Building Bazley's bound for ¹Σ⁺, ³Σ⁺ and ³Π in CH₂⁶⁺ (line, R = 1 bohr)

Two electrons move in the continuum around fixed nuclei: C, H(1) and H(2) lie on a line in that order, with spacing R, where R = 1. In atomic units Ĥ = h₁ + h₂ + 1/r₁₂, with h = −∇²/2 − 6/r_C − 1/r_H(1) − 1/r_H(2). Energies omit the nuclear repulsion, 1/1 + 6/1 + 6/2 = 10. The point group is C∞v, of whose rotations about the z axis only multiples of 45° are used to sort the states. In each of the sectors ¹Σ⁺ (totally symmetric), ³Σ⁺ and ³Π (transforming like x), the levels are E₀ ≤ E₁ ≤ …, with each multiplet counted once. Which configurations carry the lower bound on E₀?

Bounds are rounded outwards (lower ones down, upper ones up). Gaps and percentages come from the printed numbers.

The states of h below −1.55 are counted by the eigenvalues above 1 of its Birman–Schwinger kernel. Expanding that in 1950 Sturmians, with a bound on the rest, shows that eigenvalue number 31 is at most 0.976, so there are only 30: 10×σ + 6×π + 3×δ + φ. Gaussian orbitals |i⟩ approximate those, and 6×σ + 3×π + δ more, marked °, allow for correlation. Bounds on their residuals prove h ≥ Σ eᵢ|i⟩⟨i| − 1.55(1 − P), where P projects on all 44. These are the main ones used below, with their radius about the centre of charge, their mean inverse distance from each kind of centre (which shows where they sit) and their e:

orbital | √⟨r²⟩ | ⟨1/r_C⟩ | ⟨1/r_H(1)⟩ | ⟨1/r_H(2)⟩ | e
1σ | 0.470 | 6.00 | 1.00 | 0.50 | −19.505
2σ | 0.796 | 1.44 | 1.79 | 0.75 | −6.776
1π | 0.928 | 1.54 | 0.90 | 0.50 | −5.863
3σ | 1.20 | 1.55 | 0.66 | 0.41 | −5.552
4σ | 1.5 | 0.86 | 1.13 | 1.34 | −4.125
2π | 1.6 | 0.77 | 0.85 | 0.65 | −3.352
5σ | 1.8 | 0.73 | 0.86 | 0.53 | −3.202
3π | 2.1 | 0.72 | 0.53 | 0.37 | −2.852
6σ | 2.4 | 0.72 | 0.42 | 0.30 | −2.697
7σ | 2.2 | 0.65 | 0.73 | 0.90 | −2.371
8σ | 2.6 | 0.48 | 0.54 | 0.58 | −2.125
5π | 2.9 | 0.45 | 0.48 | 0.40 | −1.911
6π | 3.6 | 0.42 | 0.34 | 0.26 | −1.690
11σ° | 1.9 | 1.20 | 1.03 | 0.64 | −1.224
7π° | 2.0 | 1.23 | 0.65 | 0.43 | −0.627
12σ° | 1.9 | 1.29 | 1.37 | 0.54 | −0.378
13σ° | 1.9 | 1.17 | 1.58 | 0.52 | −0.151
15σ° | 0.63 | 4.61 | 1.20 | 0.55 | 8.479
9π° | 0.66 | 4.28 | 0.99 | 0.50 | 8.847
16σ° | 0.62 | 9.71 | 0.97 | 0.49 | 14.928

Without repulsion a configuration has its bare energy, the sum of its e. A state with an electron outside P is only known to lie above −19.505 − 1.55 = −21.055, a ceiling on every bound from these orbitals. Bazley's projection restores part of the repulsion: by Cauchy–Schwarz, 1/r₁₂ is at least the operator that is (Q r₁₂ Q)⁻¹ on a set Q of configurations and 0 elsewhere, so that replacement lowers every level. A bound is set either by an eigenvalue of the matrix inside Q or by something left outside. Q starts from the lowest configuration. Each later step adds the lowest one outside if that holds the bound down, and otherwise the one that gains most at that step. The first few give a certificate: with their bare energies D on a diagonal and a rounded matrix M ≥ Q r₁₂ Q, completing squares in D + M⁻¹ − x leaves as many negative ones as there are eigenvalues below x. That is done with the exact M⁻¹ and shown rounded, without terms under 0.0005, and rounding M and x can leave it a little below the table's row for the same configurations. The conclusions use each table's last row, and not these short certificates.

¹Σ⁺ has 16·17/2 (σ⊗σ) + 9·10/2 (π⊗π) + 4·5/2 (δ⊗δ) + 1·2/2 (φ⊗φ) = 192 configurations. From above, 128 correlated Gaussians give −35.4141, which leaves 3.5959 to recover from bare (1σ)².

added to Q | its bare energy | bound set by | E₀ ≥ | recovered
(1σ)² | −19.505 − 19.505 = −39.010 | Q's matrix | −36.269 | 76.2%
1σ 16σ° | −19.505 + 14.928 = −4.577 | Q's matrix | −36.206 | 78.0%
1σ 3σ | −19.505 − 5.552 = −25.057 | Q's matrix | −36.135 | 80.0%
1σ 2σ | −19.505 − 6.776 = −26.281 | Q's matrix | −36.104 | 80.8%
1σ 12σ° | −19.505 − 0.378 = −19.883 | Q's matrix | −36.078 | 81.5%
1σ 6σ | −19.505 − 2.697 = −22.202 | Q's matrix | −36.052 | 82.3%
1σ 13σ° | −19.505 − 0.151 = −19.656 | Q's matrix | −36.032 | 82.8%
all 192 |  | Q's matrix | −35.657 | 93.2%

For the first three, with x = −36.147:

rows of M | rows of M⁻¹, to four decimals | diagonal of D + M⁻¹ − x
0.366  −0.060  −0.085 | 2.8776  0.4697  0.2944 | 0.0146
−0.060  0.409  −0.066 | 0.4697  2.5498  0.2224 | 34.1198
−0.085  −0.066  0.936 | 0.2944  0.2224  1.1108 | 12.2008

The quadratic form is about 34.120(v₂ + 0.014v₁ + 0.007v₃)² + 12.199(v₃ + 0.024v₁)² + 0.0012v₁². Outside Q nothing is below 1σ 2σ at −26.281, so E₀ ≥ −36.147, against the table's −36.135.

³Σ⁺ has 16·15/2 (σ⊗σ) + 9·8/2 (π⊗π) + 4·3/2 (δ⊗δ) = 162 configurations. From above, 256 correlated Gaussians give −25.1068, which leaves 1.1742 to recover from bare 1σ 2σ.

added to Q | its bare energy | bound set by | E₀ ≥ | recovered
1σ 2σ | −19.505 − 6.776 = −26.281 | Q's matrix | −25.247 | 88.1%
1σ 4σ | −19.505 − 4.125 = −23.630 | Q's matrix | −25.215 | 90.8%
1σ 7σ | −19.505 − 2.371 = −21.876 | Q's matrix | −25.206 | 91.6%
1σ 11σ° | −19.505 − 1.224 = −20.729 | Q's matrix | −25.190 | 92.9%
1σ 5σ | −19.505 − 3.202 = −22.707 | Q's matrix | −25.183 | 93.5%
1σ 15σ° | −19.505 + 8.479 = −11.026 | Q's matrix | −25.176 | 94.1%
1σ 8σ | −19.505 − 2.125 = −21.630 | Q's matrix | −25.170 | 94.6%
all 162 |  | Q's matrix | −25.117 | 99.1%

For the first three, with x = −25.207:

rows of M | rows of M⁻¹, to four decimals | diagonal of D + M⁻¹ − x
0.968  −0.260  −0.089 | 1.0927  0.1942  0.0808 | 0.0187
−0.260  1.646  −0.441 | 0.1942  0.6755  0.1392 | 2.2525
−0.089  −0.441  2.264 | 0.0808  0.1392  0.4720 | 3.8030

The quadratic form is about 3.803(v₃ + 0.021v₁ + 0.037v₂)² + 2.247(v₂ + 0.085v₁)² + 0.0007v₁². Outside Q nothing is below 1σ 3σ at −25.057, so E₀ ≥ −25.207, against the table's −25.206.

³Π has 16·9 (σ⊗π) + 9·4 (π⊗δ) + 4·1 (δ⊗φ) = 184 configurations. From above, 128 correlated Gaussians give −24.0532, which leaves 1.3148 to recover from bare 1σ 1π.

added to Q | its bare energy | bound set by | E₀ ≥ | recovered
1σ 1π | −19.505 − 5.863 = −25.368 | Q's matrix | −24.225 | 86.9%
1σ 3π | −19.505 − 2.852 = −22.357 | Q's matrix | −24.197 | 89.1%
1σ 7π° | −19.505 − 0.627 = −20.132 | Q's matrix | −24.182 | 90.2%
1σ 6π | −19.505 − 1.690 = −21.195 | Q's matrix | −24.168 | 91.3%
1σ 2π | −19.505 − 3.352 = −22.857 | Q's matrix | −24.153 | 92.4%
1σ 9π° | −19.505 + 8.847 = −10.658 | Q's matrix | −24.144 | 93.1%
1σ 5π | −19.505 − 1.911 = −21.416 | Q's matrix | −24.134 | 93.9%
all 184 |  | Q's matrix | −24.067 | 99.0%

For the first three, with x = −24.183:

rows of M | rows of M⁻¹, to four decimals | diagonal of D + M⁻¹ − x
0.875  −0.224  −0.115 | 1.1987  0.1599  0.1135 | 0.0137
−0.224  1.848  −0.237 | 0.1599  0.5733  0.0996 | 2.3993
−0.115  −0.237  1.548 | 0.1135  0.0996  0.6697 | 4.7207

The quadratic form is about 4.721(v₃ + 0.024v₁ + 0.021v₂)² + 2.397(v₂ + 0.066v₁)² + 0.0006v₁². Outside Q nothing is below 1σ 2π at −22.857, so E₀ ≥ −24.183, against the table's −24.182.

Taking out of the full Q every configuration with an orbital of one symmetry lowers the bounds by:

orbitals | ¹Σ⁺ | ³Σ⁺ | ³Π
σ | 3.353 (to bare (1σ)²) | 1.164 (to bare 1σ 2σ) | 1.301 (to bare 1σ 1π)
π | 0.113 | 0.012 | 1.301 (to bare 1σ 1π)
δ | 0.001 | under 0.001 | 0.014
φ | under 0.001 | unused | under 0.001

The full bounds took 49 s. In the vector that attains each (uncertified), the slack comes from the projected repulsion and from replacing h by e. Those two parts reach from the unrounded bound up to that vector's own true energy, and so need not add up to the gap to the Gaussians' upper bound. That gap is also given relative to the ionization energy (the ion's ground energy, from a separate trial function, less this level's upper bound: −19.503 + 35.414 = 15.911 for ¹Σ⁺, −19.503 + 25.106 = 5.603 for ³Σ⁺, −19.503 + 24.053 = 4.550 for ³Π).

sector | leading weights | true − projected repulsion | ⟨h₁ + h₂⟩ − bare | gap
¹Σ⁺ | (1σ)² 0.994, 1σ 3σ 0.0016, 1σ 2σ 0.0011 | 3.5021 − 3.2556 = 0.2465 | 0.0102 | 0.2429 (1.5%)
³Σ⁺ | 1σ 2σ 0.979, 1σ 4σ 0.011, 1σ 3σ 0.0047 | 1.1122 − 1.1060 = 0.0062 | 0.0058 | 0.0102 (0.18%)
³Π | 1σ 1π 0.980, 1σ 3π 0.0090, 1σ 2π 0.0067 | 1.2435 − 1.2335 = 0.0100 | 0.0057 | 0.0138 (0.30%)